Bounding H² instead of H: the Majorana–Hubbard model on a tree of six sites

The γᵢ are Hermitian, with γᵢγⱼ + γⱼγᵢ = 2δᵢⱼ, and act on 8 states, of both fermion parities. A string is a Hermitian product such as iγ₁γ₂, and squares to 1. Enclose the lowest eigenvalue E₀ of
  (a) H = iγ₁γ₂ + iγ₂γ₃ + iγ₃γ₄ + iγ₃γ₅ + iγ₃γ₆ + γ₁γ₂γ₃γ₄
  (b) H = 2iγ₁γ₂ + 2iγ₂γ₃ + iγ₃γ₄ + iγ₃γ₅ + iγ₃γ₆ − 2γ₁γ₂γ₃γ₅
  (c) H = 3iγ₁γ₂ + iγ₂γ₃ − iγ₃γ₄ − iγ₃γ₅ − iγ₃γ₆ + 3γ₁γ₂γ₃γ₅ + 3γ₁γ₂γ₃γ₆

Bounds are rounded outwards (lower ones down, upper ones up). Percentages come from the rounded numbers as printed.

(a) A sum Σ aP of mutually anticommuting strings squares to Σ a², so it is at least −√(Σ a²). Splitting the terms into such groups,
  iγ₂γ₃ + iγ₃γ₄ + iγ₃γ₅ + iγ₃γ₆ ≥ −√(1 + 1 + 1 + 1) = −2
  iγ₁γ₂ + γ₁γ₂γ₃γ₄ ≥ −2 (term by term)
and E₀ ≥ −4.

In H², only commuting pairs leave cross terms:
  2(iγ₁γ₂)(iγ₃γ₄) = −2γ₁γ₂γ₃γ₄
  2(iγ₁γ₂)(iγ₃γ₅) = −2γ₁γ₂γ₃γ₅
  2(iγ₁γ₂)(iγ₃γ₆) = −2γ₁γ₂γ₃γ₆
  2(iγ₁γ₂)(γ₁γ₂γ₃γ₄) = −2iγ₃γ₄
  2(iγ₂γ₃)(γ₁γ₂γ₃γ₄) = −2iγ₁γ₄
  2(iγ₃γ₄)(γ₁γ₂γ₃γ₄) = −2iγ₁γ₂
So H² = 6 − 2γ₁γ₂γ₃γ₄ − 2γ₁γ₂γ₃γ₅ − 2γ₁γ₂γ₃γ₆ − 2iγ₃γ₄ − 2iγ₁γ₄ − 2iγ₁γ₂.

Grouping again,
  −2iγ₁γ₄ − 2iγ₃γ₄ − 2γ₁γ₂γ₃γ₅ − 2γ₁γ₂γ₃γ₆ ≤ √(4 + 4 + 4 + 4) = 4
  −2iγ₁γ₂ − 2γ₁γ₂γ₃γ₄ ≤ 4 (term by term)
Thus H² ≤ 14 and E₀ ≥ −√14 ≥ −3.7417.

For an upper bound, start from the uniform mixture with iγ₁γ₂ = iγ₃γ₆ = −1. With c = cos θ and s = sin θ, U = exp(iθG/2) has U†PU = cP + i·sPG if P anticommutes with G. Apply U in turn for
  G = iγ₄γ₆, c₁ = 3/5, s₁ = −4/5
  G = iγ₅γ₆, c₂ = 21/29, s₂ = −20/29
  G = iγ₁γ₃, c₃ = 12/13, s₃ = −5/13
Only products of the fixed strings have nonzero means in the starting state, so ⟨iγ₁γ₂⟩ = −c₃ = −12/13, ⟨iγ₂γ₃⟩ = s₃ = −5/13, ⟨iγ₃γ₄⟩ = s₁c₃ = −48/65, ⟨iγ₃γ₅⟩ = c₁s₂c₃ = −144/377, ⟨iγ₃γ₆⟩ = −c₁c₂c₃ = −756/1885, ⟨γ₁γ₂γ₃γ₄⟩ = s₁ = −4/5. This gives ⟨H⟩ = −12/13 − 5/13 − 48/65 − 144/377 − 756/1885 − 4/5 = −6841/1885 ≤ −3.6291.

Hence −3.7417 ≤ E₀ ≤ −3.6291, a gap of 3.1% of the trial energy's depth below the spectrum's mean (at 0). Numerically (uncertified) E₀ ≈ −3.6458, so the lower bound has 85% of the slack.

(b) Grouping the terms,
  2iγ₁γ₂ + 2iγ₂γ₃ ≥ −√(4 + 4) = −2√2
  iγ₃γ₄ − 2γ₁γ₂γ₃γ₅ + iγ₃γ₆ ≥ −√(1 + 4 + 1) = −√6
  iγ₃γ₅ ≥ −1
and E₀ ≥ −1 − 2√2 − √6 ≥ −6.2780.

The cross terms are
  2(2iγ₁γ₂)(iγ₃γ₄) = −4γ₁γ₂γ₃γ₄
  2(2iγ₁γ₂)(iγ₃γ₅) = −4γ₁γ₂γ₃γ₅
  2(2iγ₁γ₂)(iγ₃γ₆) = −4γ₁γ₂γ₃γ₆
  2(2iγ₁γ₂)(−2γ₁γ₂γ₃γ₅) = 8iγ₃γ₅
  2(2iγ₂γ₃)(−2γ₁γ₂γ₃γ₅) = 8iγ₁γ₅
  2(iγ₃γ₅)(−2γ₁γ₂γ₃γ₅) = 4iγ₁γ₂
So H² = 15 − 4γ₁γ₂γ₃γ₄ − 4γ₁γ₂γ₃γ₅ − 4γ₁γ₂γ₃γ₆ + 8iγ₃γ₅ + 8iγ₁γ₅ + 4iγ₁γ₂. Shifting H cancels γ₁γ₂γ₃γ₅ and iγ₁γ₂: (H − 1)² = 16 − 4γ₁γ₂γ₃γ₄ − 4γ₁γ₂γ₃γ₆ + 6iγ₃γ₅ + 8iγ₁γ₅ − 4iγ₂γ₃ − 2iγ₃γ₄ − 2iγ₃γ₆.

Grouping again,
  −4iγ₂γ₃ − 2iγ₃γ₄ − 2iγ₃γ₆ ≤ √(16 + 4 + 4) = 2√6
  −4γ₁γ₂γ₃γ₄ + 8iγ₁γ₅ + 6iγ₃γ₅ − 4γ₁γ₂γ₃γ₆ ≤ √(16 + 64 + 36 + 16) = 2√33
Thus (H − 1)² ≤ 16 + 2√6 + 2√33 and E₀ ≥ −4.6911.

For an upper bound, start from the uniform mixture with iγ₂γ₃ = −1, iγ₁γ₅ = 1. Apply U in turn for
  G = iγ₂γ₅, c₁ = 15/17, s₁ = 8/17
  G = γ₁γ₂γ₅γ₆, c₂ = 24/25, s₂ = −7/25
  G = γ₁γ₂γ₄γ₅, c₃ = 24/25, s₃ = 7/25
Then ⟨iγ₁γ₂⟩ = −s₁ = −8/17, ⟨iγ₂γ₃⟩ = −c₁c₂c₃ = −1728/2125, ⟨iγ₃γ₄⟩ = −c₂s₃ = −168/625, ⟨iγ₃γ₅⟩ = s₁c₂c₃ = 4608/10625, ⟨iγ₃γ₆⟩ = s₂ = −7/25, ⟨γ₁γ₂γ₃γ₅⟩ = c₂c₃ = 576/625. This gives ⟨H⟩ = 2·(−8/17) + 2·(−1728/2125) − 168/625 + 4608/10625 − 7/25 − 2·(576/625) ≤ −4.5258.

Hence −4.6911 ≤ E₀ ≤ −4.5258, a gap of 3.7% of the trial energy's depth below the spectrum's mean (at 0). Numerically E₀ ≈ −4.6458, so the upper bound has 73% of the slack.

(c) Grouping the terms,
  3iγ₁γ₂ + iγ₂γ₃ ≥ −√(9 + 1) = −√10
  −iγ₃γ₄ + 3γ₁γ₂γ₃γ₅ + 3γ₁γ₂γ₃γ₆ ≥ −√(1 + 9 + 9) = −√19
  −iγ₃γ₅ − iγ₃γ₆ ≥ −√(1 + 1) = −√2
and E₀ ≥ −√2 − √10 − √19 ≥ −8.9354.

The cross terms are
  2(3iγ₁γ₂)(−iγ₃γ₄) = 6γ₁γ₂γ₃γ₄
  2(3iγ₁γ₂)(−iγ₃γ₅) = 6γ₁γ₂γ₃γ₅
  2(3iγ₁γ₂)(−iγ₃γ₆) = 6γ₁γ₂γ₃γ₆
  2(3iγ₁γ₂)(3γ₁γ₂γ₃γ₅) = −18iγ₃γ₅
  2(3iγ₁γ₂)(3γ₁γ₂γ₃γ₆) = −18iγ₃γ₆
  2(iγ₂γ₃)(3γ₁γ₂γ₃γ₅) = −6iγ₁γ₅
  2(iγ₂γ₃)(3γ₁γ₂γ₃γ₆) = −6iγ₁γ₆
  2(−iγ₃γ₅)(3γ₁γ₂γ₃γ₅) = 6iγ₁γ₂
  2(−iγ₃γ₆)(3γ₁γ₂γ₃γ₆) = 6iγ₁γ₂
So H² = 31 + 6γ₁γ₂γ₃γ₄ + 6γ₁γ₂γ₃γ₅ + 6γ₁γ₂γ₃γ₆ − 18iγ₃γ₅ − 18iγ₃γ₆ − 6iγ₁γ₅ − 6iγ₁γ₆ + 12iγ₁γ₂. Shifting H cancels iγ₃γ₅ and iγ₃γ₆: (H − 9)² = 112 + 6γ₁γ₂γ₃γ₄ − 48γ₁γ₂γ₃γ₅ − 48γ₁γ₂γ₃γ₆ − 42iγ₁γ₂ − 6iγ₁γ₅ − 6iγ₁γ₆ − 18iγ₂γ₃ + 18iγ₃γ₄.

Grouping again,
  −42iγ₁γ₂ − 18iγ₂γ₃ ≤ √(1764 + 324) = 6√58
  18iγ₃γ₄ − 48γ₁γ₂γ₃γ₅ − 48γ₁γ₂γ₃γ₆ ≤ √(324 + 2304 + 2304) = 6√137
  6γ₁γ₂γ₃γ₄ − 6iγ₁γ₅ − 6iγ₁γ₆ ≤ √(36 + 36 + 36) = 6√3
Thus (H − 9)² ≤ 112 + 6√3 + 6√58 + 6√137 and E₀ ≥ −6.4375.

For an upper bound, start from the uniform mixture with iγ₁γ₂ = iγ₃γ₅ = −1. Apply U in turn for
  G = iγ₅γ₆, c₁ = 21/29, s₁ = 20/29
  G = iγ₁γ₃, c₂ = 4/5, s₂ = −3/5
  G = γ₁γ₂γ₄γ₅, c₃ = 24/25, s₃ = 7/25
Then ⟨iγ₁γ₂⟩ = −c₂ = −4/5, ⟨iγ₂γ₃⟩ = s₂c₃ = −72/125, ⟨iγ₃γ₄⟩ = c₁s₃ = 147/725, ⟨iγ₃γ₅⟩ = −c₁c₂c₃ = −2016/3625, ⟨iγ₃γ₆⟩ = −s₁c₂ = −16/29, ⟨γ₁γ₂γ₃γ₅⟩ = −c₁c₃ = −504/725, ⟨γ₁γ₂γ₃γ₆⟩ = −s₁ = −20/29. This gives ⟨H⟩ = 3·(−4/5) − 72/125 − 147/725 + 2016/3625 + 16/29 + 3·(−504/725) + 3·(−20/29) ≤ −6.2253.

Hence −6.4375 ≤ E₀ ≤ −6.2253, a gap of 3.4% of the trial energy's depth below the spectrum's mean (at 0). Numerically E₀ ≈ −6.2700, so the lower bound has 79% of the slack.